A one-dimensional mixture of three Bose gases and two Fermi gases with contact repulsion

Spinless particles fill an infinite line, with ħ = 1, total density 1 and pair potentials λc δ(x − x′). We bound the ground-state energy per particle, E, at λ = 0.05, 0.1, 0.5 and 5.

Species | Density | Mass | c with A | c with B | c with C | c with D | c with E
A (boson) | 0.2 | 1 | 8 | 2 | 3 | 4 | 3
B (boson) | 0.2 | 2 | 2 | 4 | 6 | 0 | 3
C (boson) | 0.1 | 1 | 3 | 6 | 8 | 2 | 0
D (fermion) | 0.1 | 1 | 4 | 0 | 2 | – | 2
E (fermion) | 0.4 | 2 | 3 | 3 | 0 | 2 | –

Bounds on E and e(γ) are rounded outwards (lower ones down, upper ones up). Gaps come from the printed numbers.

A Lieb–Liniger gas of density n, inverse mass μ and coupling g has the energy density μn³e(γ)/2, with γ = g/(μn). Here e rises from γ at weak coupling to π²/3, and is enclosed from its integral equation, at the unrounded γ. The lowest state of any symmetry is bosonic, so this is a lower bound for any set of species that share μ and g. Split H into such pieces, where the μ's of those that hold a species add to at most its 1/mass, and the g's of those that hold a pair to at most its λc. The pieces' energies add to a lower bound. Like fermions never meet, so their coupling counts as ∞.

λ | Piece | n | μ | g | γ | e(γ) ≥ | Energy
0.05 | ABC | 0.5 | 0.32 | 0.05 | 0.313 | 0.2446 | 0.00489
0.05 | ABE | 0.8 | 0.027 | 0.05 | 2.31 | 1.154 | 0.00798
0.05 | ACD | 0.4 | 0.32 | 0.1 | 0.781 | 0.5271 | 0.00540
0.05 | ADE | 0.7 | 0.044 | 0.1 | 3.25 | 1.414 | 0.01067
0.05 | BE | 0.6 | 0.031 | 0.1 | 5.38 | 1.828 | 0.00612
0.05 | A | 0.2 | 0.289 | 0.1 | 1.73 | 0.9525 | 0.00110
0.05 | C | 0.1 | 0.36 | 0.25 | 6.94 | 2.036 | 0.00037
0.05 | D | 0.1 | 0.636 | ∞ | ∞ | 3.289 | 0.00105
0.05 | E | 0.4 | 0.398 | ∞ | ∞ | 3.289 | 0.04189
So E ≥ 0.0794. Unused coupling: BC 0.25.
0.1 | ABC | 0.5 | 0.017 | 0.0052 | 0.612 | 0.4326 | 0.0005
0.1 | ABE | 0.8 | 0.1 | 0.1948 | 2.44 | 1.192 | 0.0305
0.1 | ACD | 0.4 | 0.4 | 0.2 | 1.25 | 0.7557 | 0.0097
0.1 | ADE | 0.7 | 0.046 | 0.1052 | 3.27 | 1.419 | 0.0112
0.1 | AC | 0.3 | 0.16 | 0.0948 | 1.98 | 1.041 | 0.0022
0.1 | AD | 0.3 | 0.16 | 0.0948 | 1.98 | 1.041 | 0.0022
0.1 | BC | 0.3 | 0.346 | 0.095 | 0.915 | 0.5969 | 0.0028
0.1 | BE | 0.6 | 0.033 | 0.105 | 5.30 | 1.817 | 0.0065
0.1 | DE | 0.5 | 0.017 | 0.0948 | 11.2 | 2.386 | 0.0025
0.1 | A | 0.2 | 0.117 | 0.1052 | 4.50 | 1.680 | 0.0008
0.1 | C | 0.1 | 0.077 | 0.405 | 52.6 | 3.053 | 0.0001
0.1 | D | 0.1 | 0.377 | ∞ | ∞ | 3.289 | 0.0006
0.1 | E | 0.4 | 0.304 | ∞ | ∞ | 3.289 | 0.0320
So E ≥ 0.101. Unused coupling: BC 0.4998, BE 0.0002.
0.5 | ABC | 0.5 | 0.22 | 0.5 | 4.55 | 1.689 | 0.0232
0.5 | ABE | 0.8 | 0.14 | 0.5 | 4.46 | 1.675 | 0.0600
0.5 | ACD | 0.4 | 0.43 | 1 | 5.81 | 1.892 | 0.0260
0.5 | ADE | 0.7 | 0.21 | 1 | 6.80 | 2.019 | 0.0727
0.5 | BE | 0.6 | 0.14 | 1 | 11.9 | 2.429 | 0.0367
0.5 | C | 0.1 | 0.35 | 2.5 | 71.4 | 3.113 | 0.0005
0.5 | D | 0.1 | 0.36 | ∞ | ∞ | 3.289 | 0.0006
0.5 | E | 0.4 | 0.01 | ∞ | ∞ | 3.289 | 0.0011
So E ≥ 0.220. Unused coupling: AA 1, BC 2.5.
5 | ABE | 0.8 | 0.5 | 10 | 25.0 | 2.823 | 0.3613
5 | ACD | 0.4 | 0.5 | 8.2 | 41.0 | 2.991 | 0.0479
5 | CD | 0.2 | 0.5 | 1.8 | 18.0 | 2.671 | 0.0053
So E ≥ 0.414. Unused coupling: AA 21.8, AC 6.8, AD 11.8, AE 5, BB 10, BC 30, BE 5, CC 30, DE 10.

From above, a group of species shares one Lieb–Liniger wavefunction, with μ averaged over its particles and g over its pairs. Groups that overlap are independent, and add the mean field λc n n′ for each two of their species. Separate domains divide the line; n is then the density inside one, and its energy is weighted by its share.

λ | Group | Domain (share) | n | μ | g | γ | e(γ) ≤ | Energy
0.05 | A | 1 (1) | 0.2 | 1 | 0.4 | 2.00 | 1.051 | 0.00420
0.05 | BC | 1 (1) | 0.3 | 2/3 | 4/15 | 1.33 | 0.7925 | 0.00713
0.05 | D | 1 (1) | 0.1 | 1 | ∞ | ∞ | 3.290 | 0.00165
0.05 | E | 1 (1) | 0.4 | 0.5 | ∞ | ∞ | 3.290 | 0.05264
Mean field adds 0.04000, so E ≤ 0.1057.
0.1 | A | 1 (1) | 0.2 | 1 | 0.8 | 4.00 | 1.585 | 0.0063
0.1 | BC | 1 (1) | 0.3 | 2/3 | 8/15 | 2.67 | 1.261 | 0.0113
0.1 | D | 1 (1) | 0.1 | 1 | ∞ | ∞ | 3.290 | 0.0016
0.1 | E | 1 (1) | 0.4 | 0.5 | ∞ | ∞ | 3.290 | 0.0526
Mean field adds 0.0800, so E ≤ 0.152.
0.5 | AC | 1 (0.75) | 0.4 | 1 | 26/9 | 7.22 | 2.068 | 0.0496
0.5 | E | 1 (0.75) | 8/15 | 0.5 | ∞ | ∞ | 3.290 | 0.0936
0.5 | B | 2 (0.25) | 0.8 | 0.5 | 2 | 5.00 | 1.769 | 0.0566
0.5 | D | 2 (0.25) | 0.4 | 1 | ∞ | ∞ | 3.290 | 0.0263
Mean field adds 0.1600, so E ≤ 0.387.
5 | A | 1 (0.29) | 20/29 | 1 | 40 | 58.0 | 3.075 | 0.1463
5 | B | 2 (0.24) | 5/6 | 0.5 | 20 | 48.0 | 3.033 | 0.1053
5 | D | 2 (0.24) | 5/12 | 1 | ∞ | ∞ | 3.290 | 0.0286
5 | C | 3 (0.47) | 10/47 | 1 | 40 | 188 | 3.221 | 0.0073
5 | E | 3 (0.47) | 40/47 | 0.5 | ∞ | ∞ | 3.290 | 0.2383
So E ≤ 0.526.

Method | λ = 0.05 | λ = 0.1 | λ = 0.5 | λ = 5
E ≥, pieces of one species (0.05 s per λ) | 0.0613 | 0.064 | 0.072 | 0.075
E ≥, pieces of up to two species (0.1 s) | 0.0731 | 0.088 | 0.162 | 0.226
E ≥, pieces of up to three species (0.2 s) | 0.0794 | 0.101 | 0.220 | 0.414
E ≥, pieces of up to four species (0.2 s) | 0.0794 | 0.101 | 0.220 | 0.414
E ≥, pieces of up to five species (0.2 s) | 0.0794 | 0.101 | 0.220 | 0.414
E ≤, all independent | 0.1074 | 0.157 | 0.533 | 4.676
E ≤, one group | 1.1515 | 1.152 | 1.152 | 1.152
E ≤, all apart | 0.3411 | 0.436 | 0.752 | 1.055
E ≤, best grouping | 0.1057 | 0.152 | 0.387 | 0.526
best gap/upper bound | 25% | 34% | 43% | 21%